Searching for the best lower bound from a fixed number of operators: the π electrons of carbonyl ylide with its C3–H7 bond stretched to 2.00 Å

Carbonyl ylide (C₂H₄O, SMILES C=[O+][CH2-], with its heavy atoms numbered from the left), with its C3–H7 bond stretched from 1.07 to 2.00 Å. Bond lengths in Å: C1–O, O–C3 1.29. We keep 4 electrons in 3 atom-centred combinations of RHF/6-31G orbitals, and freeze the other 20. They are 1 = p(C1), 2 = p(O), 3 = p(C3).

Let a_p and b_p remove an up and a down electron from orbital p, and E_pq = a_p†a_q + b_p†b_q. Then H = Σ h_pq E_pq + ½ Σ (pq|rs) (E_pq E_rs − δ_qr E_ps) is defined by these rounded integrals, with h_pq = h_qp and (pq|rs) = (qp|rs) = (rs|pq). Any others are set to zero. That can drop small repulsion integrals, apart from their mean field, which we add to h. With that and the rounding, this H is only a model of the active space. Energies are in millihartree.
h11 = −1303, h22 = −1918, h33 = −1311, h12 = −125, h13 = −13, h23 = −129
(11|11) = 588, (11|22) = 348, (11|33) = 211, (22|22) = 851, (22|33) = 349, (33|33) = 596
(12|12) = 4, (23|23) = 4
(11|12) = −2, (11|13) = 9, (11|23) = −3, (22|12) = −16, (22|13) = 8, (22|23) = −16, (33|12) = −3, (33|13) = 8

E₀ is the lowest energy of this finite-basis H for 4 electrons with total spin 0. ⟨H⟩ is linear in the moments γ_pq = ⟨E_pq⟩ and Γ(pq|rs) = ⟨E_pq E_rs⟩ − δ_qr γ_ps, the spin-free one- and two-electron reduced density matrices (RDMs). As H is real, we can take the state to be real, with γ_pq = γ_qp and Γ(pq|rs) = Γ(rs|pq) = Γ(qp|sr). Minimizing ⟨H⟩ over all values of the moments that meet a chosen set of necessary conditions is a semidefinite program, and gives a lower bound (the variational 2-RDM method, or bootstrap).

Our operators are the excitations E_pq, the triplet excitations M_pq = √6 b_p†a_q, the singlet pairs S_pq = b_q a_p + b_p a_q, the triplet pairs T_pq = √6 a_q a_p, the hole pairs S† and T†, and c_p = √2 a_p and c†. The square roots only clear fractions. Averaging a state over all directions of its spin leaves γ and Γ unchanged, so we always do so, for trial states too. Then γ and Γ determine the averages of our operators' products. Normal ordering gives
⟨E_pq†E_rs⟩ = δ_pr γ_qs + Γ(qp|rs)
⟨M_pq†M_rs⟩ = 3δ_pr γ_qs − Γ(qp|rs) − 2Γ(qs|rp)
⟨S_pq†S_rs⟩ = Γ(pr|qs) + Γ(ps|qr)
For holes, add 2δ_pq w_rs + 2δ_rs w_pq − δ_ps w_rq − δ_rq w_ps to each Γ(pq|rs), where w = δ − γ.

The N-representability conditions that we impose are:
- Sum rules, two for the number of electrons and one for the total spin: R = Σ γ_pp − 4, R_pq = Σ_r Γ(pq|rr) − 3γ_pq and V_pq = Σ_r Γ(pr|rq) are zero.
- Box bounds: 0 ≤ γ_pp ≤ 2, 0 ≤ Γ(pp|qq) ≤ 4, and any other γ is within ±1 and Γ within ±2.
- ⟨A†A⟩ ≥ 0 for each single operator A above.
- The square O†O has ⟨O†O⟩ ≥ 0 for every real combination O of the operators in a chosen basis, so that their moment matrix ⟨A†B⟩ is positive semidefinite. It has a block for each type of operator, and the constant 1 counts as type E. Complete blocks give the P (S, T), Q (S†, T†) and G (E, M) conditions. With only two holes, Q alone would already be exact.

This H is small enough to diagonalize, so we do that first. To make a trial state, we take the main kets of the exact lowest state, and optimize and round their amplitudes. This trial state, which we don't normalize, gives an upper bound. In its kets, pq creates the singlet pair a_p†b_q† + a_q†b_p†, and pp creates a_p†b_p†.
ψ = 50|13 22⟩ − 31|11 23⟩ − 30|12 33⟩ − 18|11 22⟩ − 18|22 33⟩ − 16|11 33⟩
Its energy is U ≈ −4190.396, and its correlation energy, counted from the determinant of its most occupied natural orbitals, is 60. The orbitals hold 1.23, 1.56 and 1.21 electrons. By the gap we mean U minus the lower bound, and by a gain or loss a rise or fall of the lower bound. We also solve with complete blocks beforehand, and use that bound and E₀ to judge our progress and decide when to stop.

We start with the operators that act on a single orbital:
Complete blocks: c, c†
Block E: 1, E11, E22, E33
Block M: M11, M22, M33
Block S: S11, S22, S33
Block S†: S11†, S22†, S33†
The bound is then −4364.5.

We may add 8 operators, and want the smallest gap. We first choose them greedily. At each step we look for single operators or small groups that would rule out the current minimizer, and shortlist them, mainly by cheap estimates that use ψ. We try each candidate by solving again, and keep the one that raises the bound most per operator. Those that we show or work through are picked afterwards: the winner, and a sample that favours large gains and violations. Choices are made before rounding, and ties or very near ties are broken arbitrarily. Gains, losses and computed bounds follow from the rounded gaps, so a very small gain or loss shows as zero. Moments, matrix entries, weights and other diagnostics are each rounded from unrounded values, so they can disagree in the last digits, or show as zero when small. Numbers are computed in floating point unless they are called proved. Proved bounds are rounded outwards, and the windows between them come from the printed numbers, as do percentages. By the minimizer we mean the optimal moments, taken near their analytic centre if they aren't unique.

The dual solution is a certificate: it writes ⟨H⟩ as the bound plus nonnegative terms, such as weighted squares. A term's slack is its value in ψ, so the slacks add up to the gap and show where the bound, or ψ, falls short. In a tight certificate, an operator's square can therefore have a large weight only if the operator nearly annihilates ψ. A certificate's split into squares isn't unique, so squares that we quote in different places can come from different splits.

Step 1. The gap is 174.1. We try 20 candidates, and show 8.
Slack in each block or other part of the certificate, leaving out any that rounds to zero: box bounds 104, single operators 18, S† 18, c 14, c† 20.
Terms with most slack, taking at most one from each block: 26(2 − Γ(22|23)) has 41; 26(2 − Γ(12|22)) has 41; the square of S33† + 0.98 S11† + 0.85 S22† with weight 18 has 18.
(a) The minimizer has Γ(11|12) = −2 (0.42 in ψ; coefficient −4 in ⟨H⟩, counting every term with this moment), γ11 = 1.26, γ12 = 0.59, γ22 = 1.52, Γ(11|11) = 0.53, Γ(11|22) = 1.78 and Γ(12|21) = −0.57. For O = M11 − M12,
⟨O†O⟩ = [3γ11 − 3Γ(11|11)] + [3γ22 − 2Γ(11|22) − Γ(12|21)] − 2[3γ12 − 3Γ(11|12)] = 2.19 + 1.57 − 15.54 = −11.78, against 3.2 in ψ.
Adding M12 would constrain Γ(12|22) and Γ(11|12), whose box-bound terms have slack 41 + 5 = 46. It gains 43.7.
(b) The minimizer has Γ(11|13) = −2 (−0.38 in ψ; coefficient 18 in ⟨H⟩), Γ(13|33) = 0.72 (−0.38 in ψ; coefficient 16 in ⟨H⟩), γ13 = −0.76, γ33 = 1.22, Γ(11|33) = 1.48, Γ(13|31) = 0.04 and Γ(33|33) = 0.43. For O = E11 + 0.9 E31 − 0.6 E33,
⟨O†O⟩ = [γ11 + Γ(11|11)] + 0.81[γ11 + Γ(13|31)] + 0.36[γ33 + Γ(33|33)] + 1.8Γ(11|13) − 1.2Γ(11|33) − 1.08[γ13 + Γ(13|33)] = 1.79 + 1.05 + 0.59 − 3.60 − 1.78 + 0.04 = −1.91, against 2.1 in ψ.
Adding E31 would constrain Γ(11|13), whose box-bound term has slack 3. It gains 1.3.
(c) The minimizer has Γ(23|33) = −2 (0.41 in ψ; coefficient 0 in ⟨H⟩), γ23 = 0.61, Γ(22|33) = 1.74 and Γ(23|32) = −0.47. For O = M32 − M33,
⟨O†O⟩ = [3γ22 − 2Γ(22|33) − Γ(23|32)] + [3γ33 − 3Γ(33|33)] − 2[3γ23 − 3Γ(23|33)] = 1.55 + 2.37 − 15.66 = −11.74, against 3.2 in ψ.
Adding M32 would constrain Γ(22|23) and Γ(23|33), whose box-bound terms have slack 41 + 14 = 55. It gains 52.5.
Gains from other candidates: E12 → 20.2; E21 → 41.2; S23 → 42.3; S12† → 41.1; S23† → 51.1.
We keep M32, which moves an electron from p(O) to p(C3) and flips its spin.

Step 2. The gap is 121.6. We try 18 candidates, and show 9.
Terms with most slack: 26(2 − Γ(12|22)) has 41; the square of S11† + 0.97 S33† + 0.88 S22† with weight 18 has 18.
(a) The minimizer has Γ(11|12) = −2 (0.42 in ψ; coefficient −4 in ⟨H⟩), γ11 = 1.28, γ12 = 0.58, γ22 = 1.52, Γ(11|11) = 0.57, Γ(11|22) = 1.81 and Γ(12|21) = −0.62. For O = M11 − M12,
⟨O†O⟩ = [3γ11 − 3Γ(11|11)] + [3γ22 − 2Γ(11|22) − Γ(12|21)] − 2[3γ12 − 3Γ(11|12)] = 2.13 + 1.56 − 15.48 = −11.79, against 3.2 in ψ.
Adding M12 would constrain Γ(12|22) and Γ(11|12), whose box-bound terms have slack 41 + 5 = 46. It gains 43.8.
(b) For O = S11 + S12,
⟨O†O⟩ = 2Γ(11|11) + [Γ(11|22) + Γ(12|21)] + 4Γ(11|12) = 1.14 + 1.19 − 8.00 = −5.67, against 3.9 in ψ.
Adding S12 would constrain Γ(12|22) and Γ(11|12), whose box-bound terms have slack 41 + 5 = 46. It gains 35.1.
(c) The minimizer has Γ(11|13) = −2 (−0.38 in ψ; coefficient 18 in ⟨H⟩), Γ(11|33) = 1.48 and Γ(13|31) = 0.05. For O = S11 + S13,
⟨O†O⟩ = 2Γ(11|11) + [Γ(11|33) + Γ(13|31)] + 4Γ(11|13) = 1.14 + 1.53 − 8.00 = −5.33, against 1.0 in ψ.
Adding S13 would constrain Γ(11|13), whose box-bound term has slack 3. It gains 2.7.
Gains from other candidates: E13 → 2.9; E21 → 41.5; E23 → 1.8; M12, M21 and M31 → 54.1; M21 → 30.3; S12† → 41.4.
We keep M12, which moves an electron from p(O) to p(C1) and flips its spin.

If a square averages to −v at the minimizer, forcing it up to zero should raise the bound by about kv²/2, where k is its stiffness. A new operator often gains more than that, since it allows other squares too. One extra solve gives the stiffness of every square: 1/k = gᵀ(∇²Φ)⁻¹g, where g is the gradient of that average with respect to the independent moments, and Φ = −μ Σ log det is the interior-point solver's barrier, summed over the blocks and scalar inequalities, at the central path's point with μ = gap/200. These estimates can be a poor guide, so we leave them out at steps where box bounds account for much of the gap.

Step 3. The gap is 77.8. We try 15 candidates, and show 10.
Slack by part: box bounds 3, single operators 18, M 4, S† 19, c 14, c† 20.
Terms with most slack: the square of S33† + 0.97 S11† + 0.91 S22† with weight 18 has 18; the square of c3† − 0.83 c1† + 0.27 c2† with weight 40 has 15; the square of c3 + 0.95 c1 − 0.77 c2 with weight 24 has 14.
(a) The minimizer has Γ(11|13) = −2 (−0.38 in ψ; coefficient 18 in ⟨H⟩), Γ(11|11) = 0.55, Γ(11|33) = 1.48 and Γ(13|31) = 0.05. For O = S11 + 0.9 S13,
⟨O†O⟩ = 2Γ(11|11) + 0.81[Γ(11|33) + Γ(13|31)] + 3.6Γ(11|13) = 1.10 + 1.24 − 7.20 = −4.86, against 0.87 in ψ.
Adding S13 would give the enlarged matrix the lowest eigenvalue −3.2, whose eigenvector's square has stiffness 1.3, which suggests a gain of 6.7. It gains 9.9.
(b) The minimizer has γ11 = 1.28, γ13 = −0.76 and γ33 = 1.20. For O = E13 + 0.9 E11,
⟨O†O⟩ = [γ33 + Γ(13|31)] + 0.81[γ11 + Γ(11|11)] + 1.8[γ13 + Γ(11|13)] = 1.25 + 1.48 − 4.97 = −2.24, against 1.0 in ψ.
Adding E13 would give eigenvalue −2.1 and stiffness 5.1, so we expect 11. It gains 3.1.
(c) The minimizer has Γ(13|33) = 0.98 (−0.38 in ψ; coefficient 16 in ⟨H⟩) and Γ(33|33) = 0.40. For O = S33† − 0.9 S13†,
⟨O†O⟩ = [4 − 4γ33 + 2Γ(33|33)] + 0.81[2 − γ11 − γ33 + Γ(11|33) + Γ(13|31)] − 1.8[2Γ(13|33) − 2γ13] = 0.00 + 0.85 − 6.26 = −5.41, against 0.30 in ψ.
Adding S13† would give eigenvalue −3.8 and stiffness 1.3, so we expect 9.4. It gains 7.6.
Gains from other candidates: E23 → 1.7; E31 → 1.6; M13 → 2.2; M23 → 5.4; M31 → 3.2; S12 and S23 → 0.0; S23† → 6.5.
We keep S13, which takes a singlet pair from p(C1) and p(C3).

Step 4. The gap is 67.9. We try 14 candidates, and show 10.
(a) The minimizer has Γ(13|33) = 0 (−0.38 in ψ; coefficient 16 in ⟨H⟩), Γ(33|33) = 0 (0.49 in ψ), γ11 = 1.52, γ13 = −0.68, γ33 = 1, Γ(11|33) = 1.52 and Γ(13|31) = −0.05. For O = S33† − 0.7 S13†,
⟨O†O⟩ = [4 − 4γ33 + 2Γ(33|33)] + 0.49[2 − γ11 − γ33 + Γ(11|33) + Γ(13|31)] − 1.4[2Γ(13|33) − 2γ13] = 0.00 + 0.47 − 1.90 = −1.43, against 0.12 in ψ.
Adding S13† would give eigenvalue −1.0 and stiffness 7.8, so we expect 3.9. It gains 30.0.
(b) The minimizer has Γ(23|33) = 0.18 (0.41 in ψ; coefficient 0 in ⟨H⟩), γ23 = 0.72 (0.53 in ψ; coefficient −258 in ⟨H⟩), γ22 = 1.48, Γ(22|33) = 1.48 and Γ(23|32) = 0.05. For O = S33† + 0.6 S23†,
⟨O†O⟩ = [4 − 4γ33 + 2Γ(33|33)] + 0.36[2 − γ22 − γ33 + Γ(22|33) + Γ(23|32)] + 1.2[2Γ(23|33) − 2γ23] = 0.00 + 0.38 − 1.30 = −0.92, against less than 0.001 in ψ.
Adding S23† would give eigenvalue −0.75 and stiffness 24, so we expect 6.8. It gains 5.2.
(c) The minimizer has Γ(11|13) = −0.88 (−0.38 in ψ; coefficient 18 in ⟨H⟩), Γ(11|23) = 1.48 (0.75 in ψ; coefficient −6 in ⟨H⟩), Γ(11|11) = 1.05, Γ(11|12) = 0.52, Γ(11|22) = 2, Γ(12|21) = −1 and Γ(12|31) = −0.68. For O = S13 + 0.9 S11 − 0.9 S12,
⟨O†O⟩ = [Γ(11|33) + Γ(13|31)] + 1.62Γ(11|11) + 0.81[Γ(11|22) + Γ(12|21)] + 3.6Γ(11|13) − 1.8[Γ(11|23) + Γ(12|31)] − 3.24Γ(11|12) = 1.47 + 1.70 + 0.81 − 3.17 − 1.44 − 1.68 = −2.31, against 0.69 in ψ.
Adding S12 would give eigenvalue −1.0 and stiffness 6.4, so we expect 3.2. It gains 2.8.
Gains from other candidates: E13 → 2.8; E23 → 3.8; E32 → 2.3; M13 → 1.8; M21 → 0.0; M23 → 4.5; M31 → 2.8.
We keep S13†, which puts a singlet pair into p(C1) and p(C3). To see why S33† and S13† go together, note that S33†|11 22⟩ = −S13†|13 22⟩. These kets have amplitudes −18 and 50 in ψ, so they cancel in S33† − 0.36 S13†. Its square averages to 0 in ψ, against 0.13 for S33† alone. The new certificate has S13† in the square of S33† + 0.94 S11† − 0.5 S13† + …, with weight 46.

Step 5. The gap is 37.9. We try 21 candidates, and show 9.
(a) The minimizer has Γ(11|23) = 1.28 (0.75 in ψ; coefficient −6 in ⟨H⟩). For A = M21, B = M31 and C = M23,
⟨A†A⟩ = 3γ11 − 2Γ(11|22) − Γ(12|21) = 0.89
⟨A†B⟩ = −2Γ(11|23) − Γ(12|31) = −2.01, ⟨B†B⟩ = 3γ11 − 2Γ(11|33) − Γ(13|31) = 0.97
⟨A†C⟩ = 3γ13 − Γ(12|23) − 2Γ(13|22) = −1.08, ⟨B†C⟩ = −3Γ(13|23) = 0, ⟨C†C⟩ = 3γ33 − 2Γ(22|33) − Γ(23|32) = 0.84
So O = A + 0.9B + 0.5C has ⟨O†O⟩ = −2.8, against 0.13 in ψ.
Adding M21, M23 and M31 would give eigenvalue −1.5 and stiffness 0.062, so we expect 0.1. They gain 34.5, and separately they gain 2.5, 3.8 and 2.1.
(b) The minimizer has Γ(11|23) = 1.28 (0.75 in ψ; coefficient −6 in ⟨H⟩), Γ(23|33) = 0.14 (0.41 in ψ; coefficient 0 in ⟨H⟩), γ11 = 1.30, γ33 = 1.28, Γ(11|11) = 0.62, Γ(11|33) = 1.55, Γ(23|32) = −0.41 and Γ(33|33) = 0.58. For O = E11 − E23 − 0.6 E33,
⟨O†O⟩ = [γ11 + Γ(11|11)] + [γ33 + Γ(23|32)] + 0.36[γ33 + Γ(33|33)] − 2Γ(11|23) − 1.2Γ(11|33) + 1.2Γ(23|33) = 1.92 + 0.87 + 0.67 − 2.56 − 1.86 + 0.17 = −0.79, against 0.32 in ψ.
Adding E23 would give eigenvalue −0.40 and stiffness 60, so we expect 4.8. It gains 2.3.
(c) The minimizer has Γ(11|12) = 0.16 (0.42 in ψ; coefficient −4 in ⟨H⟩), γ12 = 0.60, γ22 = 1.43, Γ(11|22) = 1.72 and Γ(12|21) = −0.44. For O = S11† + 0.8 S12†,
⟨O†O⟩ = [4 − 4γ11 + 2Γ(11|11)] + 0.64[2 − γ11 − γ22 + Γ(11|22) + Γ(12|21)] + 1.6[2Γ(11|12) − 2γ12] = 0.04 + 0.35 − 1.41 = −1.02, against 0.01 in ψ.
Adding S12† would give eigenvalue −0.70 and stiffness 27, so we expect 6.6. It gains 10.8.
Gains from other candidates: E21 and E23 → 2.7; M13, M21 and M23 → 34.0; M13 and M23 → 13.0; M31 → 2.1; S12 → 0.3; S23† → 11.3.
We keep M21, M23 and M31. The new certificate has M31 in the square of M31 + 0.91 M21 − 0.28 M11 − 0.19 M33 + …, with weight 1.2, and its cross terms with M31 supply −4.6 of the coefficient −6 of Γ(11|23) in ⟨H⟩.

Step 6. The gap is 3.38. We try 5 candidates.
Slack by part: M 0.87, S† 0.20, c† 2.31.
(a) The minimizer has Γ(11|12) = 0.28 (0.42 in ψ; coefficient −4 in ⟨H⟩), γ11 = 1.237, γ12 = 0.54, γ22 = 1.54, Γ(11|11) = 0.54, Γ(11|22) = 1.76 and Γ(12|21) = −0.57. For O = S11† + 0.8 S12†,
⟨O†O⟩ = [4 − 4γ11 + 2Γ(11|11)] + 0.64[2 − γ11 − γ22 + Γ(11|22) + Γ(12|21)] + 1.6[2Γ(11|12) − 2γ12] = 0.13 + 0.26 − 0.83 = −0.44, against 0.015 in ψ.
Adding S12† would give eigenvalue −0.28 and stiffness 51, so we expect 2.0. It gains 3.31.
(b) The minimizer has Γ(12|33) = 0.90 (0.75 in ψ; coefficient −6 in ⟨H⟩) and Γ(13|32) = −0.71 (−0.86 in ψ; coefficient 0 in ⟨H⟩). For A = S33, B = S23, C = S13 and D = S22,
⟨A†A⟩ = 2Γ(33|33) = 1.031
⟨A†B⟩ = 2Γ(23|33) = 0.7936, ⟨B†B⟩ = Γ(22|33) + Γ(23|32) = 1.194
⟨A†C⟩ = 2Γ(13|33) = −0.653, ⟨B†C⟩ = Γ(12|33) + Γ(13|32) = 0.190, ⟨C†C⟩ = Γ(11|33) + Γ(13|31) = 1.450
⟨A†D⟩ = 2Γ(23|23) = 0.103, ⟨B†D⟩ = 2Γ(22|23) = 0.864, ⟨C†D⟩ = 2Γ(12|32) = 0.282, ⟨D†D⟩ = 2Γ(22|22) = 2.23
So O = A − 0.9B + 0.5C + 0.24D has ⟨O†O⟩ = −0.020, against 0.058 in ψ.
Adding S23 would give eigenvalue −0.010 and stiffness 250, so we expect 0.01. It gains 0.00.
(c) The minimizer has Γ(12|33) = 0.90 (0.75 in ψ; coefficient −6 in ⟨H⟩), Γ(13|32) = −0.71 (−0.86 in ψ; coefficient 0 in ⟨H⟩), γ33 = 1.22, Γ(11|33) = 1.42, Γ(13|31) = 0.03, Γ(22|33) = 1.74 and Γ(23|32) = −0.55. For O = M13 + M23,
⟨O†O⟩ = [3γ33 − 2Γ(11|33) − Γ(13|31)] + [3γ33 − 2Γ(22|33) − Γ(23|32)] − 2[2Γ(12|33) + Γ(13|32)] = 0.79 + 0.73 − 2.18 = −0.66, against 0.21 in ψ.
Adding M13 would give eigenvalue −0.42 and stiffness 22, so we expect 1.9. It gains 3.27.
Gains from other candidates: E21 → 0.44; S23† → 3.31.
We keep S12†, which puts a singlet pair into p(C1) and p(O). The operator S12† + 1.4 S22† puts an electron into the bonding combination of p(C1) and p(O), φ1 + 1.4φ2 (where φ_p is orbital p), which already holds 1.95 electrons. So its square averages to only 0.024 in ψ, against 0.37 for S12† alone. The new certificate has S12† in the square of S12† + 0.6 S11† + 0.39 S22† + 0.21 S13† + …, with weight 85.

With 8 operators added, the bound is −4190.461 and the gap is 0.065.

Later choices can make earlier ones redundant, so we next try swaps. We take out each of the added operators in turn, try up to 20 likely others in its place, and list the best of them. For up to seven rounds we make the best swap, unless it gains very little. After the first round, a table may show only the best swap and a random sample of the others.

Swap 1. The gap is 0.065.
Slack by part: M 0.038, S† 0.027.
take out | gap without it | put in | gap then
M12 | 0.065 | S23 | 0.065
M21 | 0.253 | M13 | 0.065
M23 | 2.694 | M13 | 0.065
M31 | 0.091 | S23† | 0.065
M32 | 9.40 | S23† | 0.065
S13 | 0.065 | – | –
S12† | 3.38 | S23† | 0.065
S13† | 5.01 | M13 | 0.065
These swaps would gain very little, if anything, so we stop.

A greedy search favours the blocks that it has already opened. So for each block that lacks more than 3 operators at the start, we also try filling it first, and using the others only once it stops gaining. In both stages we undo any last steps that gain little per operator. These are the operators picked, with the gap after each:
Block E first: E23 → 123.0; E21 → 81.2; E31 → 71.9; E13 → 47.5; E32 → 44.7; E12 → 30.5; S13† → 6.42; S12† → 1.562.
Block M first: M32 → 121.6; M12 → 77.8; M23 → 72.4; M21 → 53.4; M31 → 44.7; M13 → 13.91; S12† → 0.065.
We also try a beam search, with a tighter shortlist. It extends each basis by only its most promising candidates, and keeps the best four such bases of each size, counting those with equal gaps as one. It picks these, with the gap after each: M32 → 121.6; M12 → 77.8; S13† → 70.2; S12† and S23† → 0.065.

We can also work downwards, by completing blocks and then repeatedly dropping the new operators that the certificate needs least, until few enough are left:
blocks completed | new operators | gap with them all | left after pruning | gap
all | 24 | 0.065 | M13, M21, M23, M31, M32, S12†, S13†, S23† | 0.065

The greedy choice is still the best that we kept, with a gap of 0.065.

Completing every block, which gives all of P, Q and G, would leave a gap of 0.065. Adding the T1 and T2 conditions as well, ⟨O†O + OO†⟩ ≥ 0 for every cubic O, would leave 0.065.

For a proof in whole numbers, we take the conditions that we chose, and leave out operators or split blocks wherever that loses little. We then search for whole numbers near their sum-of-squares certificate for 100⟨H⟩, by lattice reduction and simulated annealing, having found nothing good enough for 10⟨H⟩, 20⟨H⟩ or 40⟨H⟩. Each Gram matrix Z below is given by its lower triangle. It is positive semidefinite, since in Gaussian elimination every pivot is positive, and so Σ Z_AB ⟨A†B⟩ ≥ 0.

M31: 6500
M33: 2465 3644
M21: 2674 2208 3537
M23: 0 1826 2135 3070
M32: −4178 −2359 −1792 −67 3024
M11: 1735 2993 2118 1285 −1892 2881
M12: 0 −778 0 −82 330 −726 331
Pivots: 6500, 2709, 1911, 913, 0.54, 0.30, 0.16

S22†: 14850
S11†: 100 13690
S12†: 3472 6260 11646
S13†: −2811 −1045 3750 3582
Pivots: 14850, 13689, 7993, 0.04

Sum rules: −68607 R + 10153 R11 − 14452 R12 + 11460 R13 + 20737 R22 + 1382 R23 + 26351 R33 + 509 V11 − 2636 V12 + 4930 V13 − 7887 V22 − 4580 V23 + 14381 V33
Subtract the averages of all these from 100⟨H⟩. For example, these coefficients of 100⟨H⟩ split as follows:
γ12: −25000 = −29424 (M) − 38928 (S†) + 43356 (sum rules) − 4 (remainder)
γ13: −2600 = 27600 (M) + 4180 (S†) − 34380 (sum rules)
γ23: −25800 = −14154 (M) − 7500 (S†) − 4146 (sum rules)
Γ(12|22): −3200 = 13888 (S†) − 17088 (sum rules)
Γ(13|22): 1600 = −9860 (M) + 11460 (sum rules)
Γ(22|23): −3200 = −3198 (sum rules) − 2 (remainder)
The remainder is −419044 − 4γ12 − γ22 + Γ(11|11) − 2Γ(22|23) − 2Γ(23|23), which by the box bounds is at least −419058.
So E₀ ≥ −419058/100. The computed bound was −4190.461, so this shorter proof gives up 0.119.

With the trial state, we have proved −4190.580 ≤ E₀ ≤ −4190.396, a window of 0.184, or 0.31% of ψ's correlation energy. Our earlier diagonalization gave E₀ ≈ −4190.461, so the lower bound is off by 0.119 and the upper by 0.065.